Ground-space overlaps and the gap of a 5-state chain with a matrix-product ground state

On an infinite chain with the states |0⟩, |1⟩, |2⟩, |3⟩, |4⟩, Ω has amplitudes ⋯A(s₁)A(s₂)⋯, where
A(0) = [[1,0,0], [0,−2,0], [0,0,1]]
A(1) = [[1,0,0], [0,1,0], [0,0,2]]
A(2) = [[0,1,0], [0,0,0], [−2,0,0]]
A(3) = [[0,0,1], [0,0,0], [0,1,0]]
A(4) = [[0,0,0], [0,0,1], [1,0,0]]
In H = Σhᵢ, each h projects 2 adjacent sites on the kernel of their density matrix in Ω. Bound the bulk gap Δ.

All bounds are rounded outwards (lower ones down, upper ones up). Percentages come from the printed bounds.

The entries of A(s₁)A(s₂) give the 2-site states that occur in Ω:
(1,1): |00⟩ + |01⟩ + |10⟩ + |11⟩ − 2|32⟩ + |34⟩
(1,2): |02⟩ + |12⟩ − 2|20⟩ + |21⟩ + |33⟩
(1,3): |03⟩ + |13⟩ + |24⟩ + |30⟩ + 2|31⟩
(2,1): −2|42⟩ + |44⟩
(2,2): 4|00⟩ − 2|01⟩ − 2|10⟩ + |11⟩ + |43⟩
(2,3): −2|04⟩ + |14⟩ + |40⟩ + 2|41⟩
(3,1): −2|02⟩ + |04⟩ − 4|12⟩ + 2|14⟩ − 2|20⟩ − 2|21⟩ + |40⟩ + |41⟩
(3,2): |03⟩ + 2|13⟩ − 2|22⟩ − 2|30⟩ + |31⟩ + |42⟩
(3,3): |00⟩ + 2|01⟩ + 2|10⟩ + 4|11⟩ − 2|23⟩ + |34⟩ + |43⟩
They span 9 of 25 dimensions. Products of length 2 span all 3×3 matrices and 3 sites have exactly 9 zero-energy states. So on any longer stretch those differ only by their end indices, and Ω is the infinite chain's only one.

Lower bounds. Let εₘ be the least nonzero level of m consecutive terms with open ends. Terms more than 1 apart commute, so their products are ≥ 0, and ‖h‖ ≤ 1. Squaring the block and adding its translates, as Knabe did, then gives Δ ≥ (mεₘ − 1)/(m − 1), which no length below makes positive. A semidefinite program also finds a γ for which H² − γH splits into positive m-term pieces and positive distant products, so Δ ≥ γ.
m | largest matrix | εₘ ≥ | unknowns in the program | γ | seconds
2 | 42 | 0.1148 | 51 | fails (≈ −0.27) | 0.07
3 | 209 | 0.1251 | 2301 | 0.0533 | 6

The transfer map E(X) = ΣA(s)XA(s)ᵀ is [[2,1,1], [0,5,1], [5,1,5]] on X₁₁,X₂₂,X₃₃ and [[−1,0,0], [0,0,1], [−2,1,3]] on X₁₂,X₂₃,X₃₁ (likewise transposed). From (x + 1)²(x − 1)(x − 4)(x − 7)(x² − 3x − 1)² = 0 its top eigenvalue is λ = 7, with left eigenvector L = diag(1, 1, 1) and right R = diag(3, 5, 10). The next in modulus is 4, so the correlation length is 1.79.

Inner products of n-site ground states are entries of Eⁿ, here block by block:
E²: [[9,8,8], [5,26,10], [35,15,31]]; [[1,0,0], [−2,1,3], [−4,3,10]]
E³: [[58,57,57], [60,145,81], [225,141,205]]; [[−1,0,0], [−4,3,10], [−16,10,33]]
They fix δ = ‖G_XY G_YZ − G_XYZ‖, where G projects on the zero-energy states of adjacent stretches X, Y, Z. Following Fannes, Nachtergaele and Werner, cover the chain by blocks XY of m terms, s = |X| = |Z| sites apart. Each is at least εₘ(1 − G), and those projectors add up to an operator with gap at least 1 − 2δ. Averaging over the s placements gives Δ ≥ (s/m)εₘ(1 − 2δ):
2+1+2 sites: δ ≤ 0.731, no bound
2+2+2 sites: δ ≤ 0.433, Δ ≥ (2/3)·0.1251·0.134 ≥ 0.0111
Nachtergaele's martingale method instead sorts an excitation by the leftmost site Z at which it leaves the ground space. If YZ has n sites and m terms, X is infinite and δ√n < 1, then Δ ≥ εₘ(1 − δ√n)²/m:
∞+2+1 sites: δ ≤ 0.42, δ√3 ≤ 0.728, Δ ≥ 0.1148·0.272²/2 ≥ 0.00424
∞+3+1 sites: δ ≤ 0.239, δ√4 ≤ 0.478, Δ ≥ 0.1251·0.522²/3 ≥ 0.0113

One site has density matrix [[33,13,0,0,0], [13,48,0,0,0], [0,0,17,0,−6], [0,0,0,15,0], [0,0,−6,0,13]]/126. A single mode Σₓe^(ikx)(Oₓ − ⟨O⟩)Ω is orthogonal to Ω, so Δ is at most its energy f/S, where f and S are the Fourier sums over all x of ⟨O₀†HOₓ⟩ and of the connected Cₓ = ⟨O₀†Oₓ⟩. Cₓ and S come from unrounded values. The 9 best distinct bounds from the |s⟩⟨t|, with k the best multiple of π/2 or π/3 for each O:
O | ⟨O⟩ | C₀, C₁, C₂ | f | k | S | Δ ≤
|0⟩⟨0| | 11/42 | 341/1764, 65/1764, 0.0223 | 0.2342 − 0.006411 cos k | 0 | 164/441 | 0.613
|0⟩⟨1| | 13/126 | 0.370, 0.0608, 0.0357 | 0.526 + 0.00153 cos k | 0 | 872/1323 | 0.801
|0⟩⟨3| | 0 | 5/42, 0, 5/1029 | 0.1344 − 0.01794 cos k | 0 | 155/1134 | 0.853
|1⟩⟨0| | 13/126 | 0.251, 0.0608, 0.0357 | 0.3308 + 0.01296 cos k | 0 | 0.5401 | 0.637
|1⟩⟨2| | 0 | 17/126, 29/882, 107/6174 | 0.1476 + 0.001532 cos k | 0 | 0.2642 | 0.565
|1⟩⟨3| | 0 | 5/42, 5/147, 5/294 | 0.129 + 0.0123 cos k | 0 | 95/378 | 0.563
|1⟩⟨4| | 0 | 13/126, 13/441, 61/6174 | 0.1115 + 0.03768 cos k | 0 | 227/1134 | 0.746
|2⟩⟨1| | 0 | 8/21, 29/882, 107/6174 | 0.4226 − 0.07738 cos k | 0 | 0.5102 | 0.677
|3⟩⟨1| | 0 | 8/21, 5/147, 5/294 | 0.407 − 0.0460 cos k | 0 | 97/189 | 0.704
Optimizing a plane wave of one tensor that replaces the A's on 1, 2, 3 sites (36, 180, 900 parameters, 8 s) gives Δ ≤ 0.0946, 0.0863, 0.0850 at k = 0.

So 0.0533 ≤ Δ ≤ 0.0850, a width of 37% of the upper bound. Overlapping blocks reach 13% of the upper bound, and the martingale method 13%.